Sturmian bounds for He₂H₂⁵⁺ as a piece of the diamond lattice

Nuclei 1–4, of charges 2, 1, 1, 2, are fixed at (0,1,0), (1,0,1), (2,1,2) and (3,2,1), in units of 1.5/√3. An electron in ℝ³, at distances r₁, …, r₄ from them, has H = −½Δ − 2/r₁ − 1/r₂ − 1/r₃ − 2/r₄ in atomic units. We enclose its ground energy E.

Bounds are rounded outwards (lower ones down, upper ones up), and the ratios Mv/v up for E's lower bound and down for its upper one. Gaps and percentages of −E come from the printed bounds.

The point group C₂ makes the sites within {1,4} and {2,3} equivalent. The table gives the distances Rᵢⱼ, the potential of the other charges Zⱼ, and ⟨H⟩ (rounded up) in each nucleus's own 1s orbital. Distances, overlaps and matrices are shown rounded, but used unrounded.
site | to 1 | to 2 | to 3 | to 4 | Σ Zⱼ/Rᵢⱼ | 1s energy
1 | 0 | 1.5 | 2.45 | 2.87 | 1.77 | −3.76
2 | 1.5 | 0 | 1.5 | 2.45 | 2.82 | −3.04
Site 1 gives E ≤ −3.76, and merging all 6 units of charge gives E ≥ −18.

In the inner product of −½Δ + k²/2, k/rᵢ = Σₙ Pᵢₙ/n, where Pᵢₙ projects on the n² Sturmians of shell n about site i (hydrogen orbitals, all with exponent k). So H ≥ −k²/2 exactly when K = Σ ZᵢPᵢₙ/n is at most k (Birman–Schwinger). Past shell N, replacing 1/n by 1/(N+1) raises K and gives a lower bound on E, while replacing it by 0 gives an upper bound. As Σₙ Pᵢₙ = 1, either leaves a finite matrix.

For N = 1, K ≤ 3 + ½Σ ZᵢPᵢ₁, and that sum's nonzero eigenvalues are those of Mᵢⱼ = S(Rᵢⱼ)Zⱼ, with the overlap S(R) = (1+kR)e^(−kR). For a positive v, the top one lies between the least and greatest (Mv)ᵢ/vᵢ (Collatz–Wielandt). At k = 4.1, S(1.5) = 0.015 and the rest are under 0.0005. Here are M, with its columns summed over equivalent sites, and a v:
M | 1,4 | 2,3 | v | Mv/v
1 | 2.000 | 0.016 | 1 | 2.016
2 | 0.031 | 1.015 | 1 | 1.047
So K ≤ 3 + 2.016/2 ≤ 4.1, and E ≥ −8.405.
For the upper bound, K ≥ Σ ZᵢPᵢ₁. At k = 2.1, S(1.5) = 0.178, S(2.45) = 0.036 and S(2.87) = 0.017. Here are M, with its columns summed over equivalent sites, and a v:
M | 1,4 | 2,3 | v | Mv/v
1 | 2.034 | 0.214 | 3 | 2.104
2 | 0.427 | 1.178 | 1 | 2.459
So K reaches 2.104 ≥ 2.1, and E ≤ −2.205.

More shells, with k tuned, give these bounds in interval arithmetic. Only functions invariant under C₂ are needed, as the ground state is positive.
N | functions | tail 6/(N+1) | lower | upper | gap/(−E) | time
1 | 2 | 3 | −8.01 | −2.25 | 146% | 20 ms
2 | 10 | 2 | −5.59 | −2.74 | 72% | 20 ms
3 | 28 | 3/2 | −4.66 | −3.28 | 35% | 20 ms
4 | 60 | 6/5 | −4.28 | −3.61 | 17% | 20 ms
6 | 182 | 6/7 | −4.06 | −3.84 | 5.6% | 60 ms
8 | 408 | 2/3 | −4.009 | −3.908 | 2.6% | 0.2 s
12 | 1300 | 6/13 | −3.981 | −3.945 | 0.91% | 1.8 s
13 | 1638 | 3/7 | −3.979 | −3.949 | 0.76% | 3.2 s
From N = 8 to 13 the gap falls like N^−2.5. The upper bound passes site 1's −3.76 by N = 6. An uncertified Ritz calculation in 226 Gaussians gives −3.967.

A cut only misprices the weight beyond it. Here, uncertified, are the N = 13 trial state's weights ⟨Pᵢₙ⟩ in percent, the Gaussians' ⟨1/rᵢ⟩ = −∂E/∂Zᵢ, and the same derivative of the N = 2 lower bound.
site | n=1 | 2 | 3 | 4 | 5 | n>5 | ⟨1/rᵢ⟩ | at N=2
1 | 35.6 | 11.5 | 9.6 | 11.3 | 11.7 | 20.3 | 1.03 | 2.18
2 | 9.4 | 20.4 | 24.2 | 16.7 | 12.2 | 17.1 | 0.696 | 1.11
So ⟨−½Δ⟩ ≈ −3.967 + 4×1.03 + 2×0.696 ≈ 1.5. Cutting only some sites from 8 shells to 2 drops the lower bound from −4.009 to −4.761 for {1,4} (19% of −E) and −4.465 for {2,3} (12%).

Multiplying every length by t, at N = 8, with the nuclear repulsion U ≥ 6.358/t:
t | E | gap/(−E) | E + U at least
0.25 | [−9.344, −9.330] | 0.15% | 16.0
0.5 | [−6.227, −6.201] | 0.42% | 6.48
0.75 | [−4.789, −4.738] | 1.1% | 3.68
1 | [−4.009, −3.908] | 2.6% | 2.34
1.25 | [−3.58, −3.39] | 5.6% | 1.50
1.5 | [−3.35, −3.04] | 10% | 0.888
2 | [−3.13, −2.60] | 20% | 0.0490
E rises with t (Lieb–Simon), so each row's lower bound holds out to the next, starting from −18 at t = 0. That keeps E + U above He⁺'s −2 for all t ≤ 2.